A ground-state mean from energy bounds: a compass model in a field on an infinite comb

Each site has a spin ½ with Pauli matrices X, Y, Z, and a string is a product of these. H is the sum of h over all shifts of the site numbers by multiples of 2. Its ground-state energy is e₀ for each copy of h. Enclose ⟨O⟩ in any ground state that those shifts leave unchanged, for
  (a) h = −2X₁X₂ − 4Z₁Z₃ − X₁ − X₂ − 2Z₁ − Z₂
    O = X₁X₂
  (b) h = −2X₁X₂ − Z₁Z₃ − 2X₁ − 2X₂ − 2Z₁ − 2Z₂
    O = Z₁ + Z₂
  (c) h = 4X₁X₂ + Z₁Z₃ − Y₁ − Y₂
    O = −X₁X₂

Bounds are rounded outwards (lower ones down, upper ones up). Percentages come from the rounded numbers as printed.

(a) For an upper bound, take the state (unnormalized, with Z = 1 on ↑), repeated every two sites:
  7|↑↑⟩ + 3|↑↓⟩ + |↓↑⟩ + |↓↓⟩ on sites 1 and 2, with ⟨X₁⟩ = ⟨X₁X₂⟩ = 1/3, ⟨Z₁⟩ = 14/15, ⟨X₂⟩ = 11/15, ⟨Z₂⟩ = 2/3
A term's mean is the product of its parts' means in the blocks. This gives ⟨h⟩ = −2·(1/3) − 4·(14/15)·(14/15) − 1/3 − 11/15 − 2·(14/15) − 2/3 = −1744/225 ≤ −7.7511.

From here on, consider only states that H's shifts leave unchanged, so that a string and its shifts have the same mean. If K = h + λO has ⟨K⟩ ≥ L in every such state, then in a ground state λ⟨O⟩ is at least L minus the trial energy.

For λ = 2, K = −4Z₁Z₃ − X₁ − X₂ − 2Z₁ − Z₂. On any set of mutually anticommuting strings P, Σ⟨P⟩² ≤ 1, because the operator Σ⟨P⟩P has the mean Σ⟨P⟩² and squares to that same number. These inequalities can be added with weights. The weighted sets
  3 × {X₁, Z₁}
  2 × {X₂, Z₂}
  6 × {Z₁Z₃, X₁}
add up to 6⟨Z₁Z₃⟩² + 9⟨X₁⟩² + 2⟨X₂⟩² + 3⟨Z₁⟩² + 2⟨Z₂⟩² ≤ 11. By Cauchy–Schwarz, with each squared coupling divided by its coefficient in that sum,
  ⟨K⟩² ≤ 11·(16/6 + 1/9 + 1/2 + 4/3 + 1/2) = 506/9,
so ⟨O⟩ ≥ (−√(506/9) + 7.7511)/2 ≥ 0.126.

For λ = −3, K = −5X₁X₂ − 4Z₁Z₃ − X₁ − X₂ − 2Z₁ − Z₂. The weighted sets
  1 × {X₁, Z₁}
  1 × {X₁X₂, Z₁}
  1 × {X₂, Z₂}
  4 × {X₁X₂, Z₁Z₃}
add up to 5⟨X₁X₂⟩² + 4⟨Z₁Z₃⟩² + ⟨X₁⟩² + ⟨X₂⟩² + 2⟨Z₁⟩² + ⟨Z₂⟩² ≤ 7. By Cauchy–Schwarz,
  ⟨K⟩² ≤ 7·(25/5 + 16/4 + 1 + 1 + 4/2 + 1) = 98,
so ⟨O⟩ ≤ (√98 − 7.7511)/3 ≤ 0.717.

Hence 0.126 ≤ ⟨O⟩ ≤ 0.717, which is 30% of [−1, 1]. Numerically (uncertified, on a ring of 12 sites) ⟨O⟩ ≈ 0.268.

(b) For an upper bound, take the state, repeated every two sites:
  7|↑↑⟩ + 4|↑↓⟩ + 3|↓↑⟩ + 2|↓↓⟩ on sites 1 and 2, with ⟨X₁⟩ = 29/39, ⟨Z₁⟩ = ⟨X₁X₂⟩ = 2/3, ⟨X₂⟩ = 34/39, ⟨Z₂⟩ = 19/39
This gives ⟨h⟩ = −2·(2/3) − (2/3)·(2/3) − 2·(29/39) − 2·(34/39) − 2·(2/3) − 2·(19/39) = −856/117 ≤ −7.3162.

For λ = 3/2, K = −2X₁X₂ − Z₁Z₃ − 2X₁ − 2X₂ − (1/2)Z₁ − (1/2)Z₂. The weighted sets
  2 × {X₁, Z₁}
  3 × {X₂, Z₂}
  3 × {X₁X₂, Z₁Z₃}
  1 × {Z₁Z₃, X₁}
add up to 3⟨X₁X₂⟩² + 4⟨Z₁Z₃⟩² + 3⟨X₁⟩² + 3⟨X₂⟩² + 2⟨Z₁⟩² + 3⟨Z₂⟩² ≤ 9. By Cauchy–Schwarz,
  ⟨K⟩² ≤ 9·(4/3 + 1/4 + 4/3 + 4/3 + (1/4)/2 + (1/4)/3) = 321/8,
so ⟨O⟩ ≥ (−√(321/8) + 7.3162)/(3/2) ≥ 0.654.

For λ = −3, K = −2X₁X₂ − Z₁Z₃ − 2X₁ − 2X₂ − 5Z₁ − 5Z₂. The weighted sets
  3 × {X₁, Z₁}
  1 × {X₁X₂, Z₁}
  3 × {X₂, Z₂}
  1 × {X₁X₂, Z₂}
  1 × {X₁X₂, Z₁Z₃}
add up to 3⟨X₁X₂⟩² + ⟨Z₁Z₃⟩² + 3⟨X₁⟩² + 3⟨X₂⟩² + 4⟨Z₁⟩² + 4⟨Z₂⟩² ≤ 9. By Cauchy–Schwarz,
  ⟨K⟩² ≤ 9·(4/3 + 1 + 4/3 + 4/3 + 25/4 + 25/4) = 315/2,
so ⟨O⟩ ≤ (√(315/2) − 7.3162)/3 ≤ 1.745.

Hence 0.654 ≤ ⟨O⟩ ≤ 1.745, which is 27% of [−2, 2]. Numerically ⟨O⟩ ≈ 1.187.

(c) For an upper bound, take the state, repeated every two sites:
  4|↑↑⟩ + i|↑↓⟩ + i|↓↑⟩ − 4|↓↓⟩ on sites 1 and 2, with ⟨Y₁⟩ = ⟨Y₂⟩ = 8/17, ⟨Z₁⟩ = 0, ⟨X₁X₂⟩ = −15/17
This gives ⟨h⟩ = 4·(−15/17) − 8/17 − 8/17 = −76/17 ≤ −4.4705.

For λ = 2, K = 2X₁X₂ + Z₁Z₃ − Y₁ − Y₂. The weighted sets
  2 × {X₁X₂, Y₂}
  3 × {X₁X₂, Z₁Z₃, Y₁}
add up to 5⟨X₁X₂⟩² + 3⟨Z₁Z₃⟩² + 3⟨Y₁⟩² + 2⟨Y₂⟩² ≤ 5. By Cauchy–Schwarz,
  ⟨K⟩² ≤ 5·(4/5 + 1/3 + 1/3 + 1/2) = 59/6,
so ⟨O⟩ ≥ (−√(59/6) + 76/17)/2 ≥ 0.667.

For λ = −4, K = 8X₁X₂ + Z₁Z₃ − Y₁ − Y₂. The weighted sets
  2 × {X₁X₂, Y₂}
  3 × {X₁X₂, Z₁Z₃, Y₁}
add up to 5⟨X₁X₂⟩² + 3⟨Z₁Z₃⟩² + 3⟨Y₁⟩² + 2⟨Y₂⟩² ≤ 5. By Cauchy–Schwarz,
  ⟨K⟩² ≤ 5·(64/5 + 1/3 + 1/3 + 1/2) = 419/6,
so ⟨O⟩ ≤ (√(419/6) − 76/17)/4 ≤ 0.972.

Hence 0.667 ≤ ⟨O⟩ ≤ 0.972, which is 15% of [−1, 1]. Numerically ⟨O⟩ ≈ 0.875.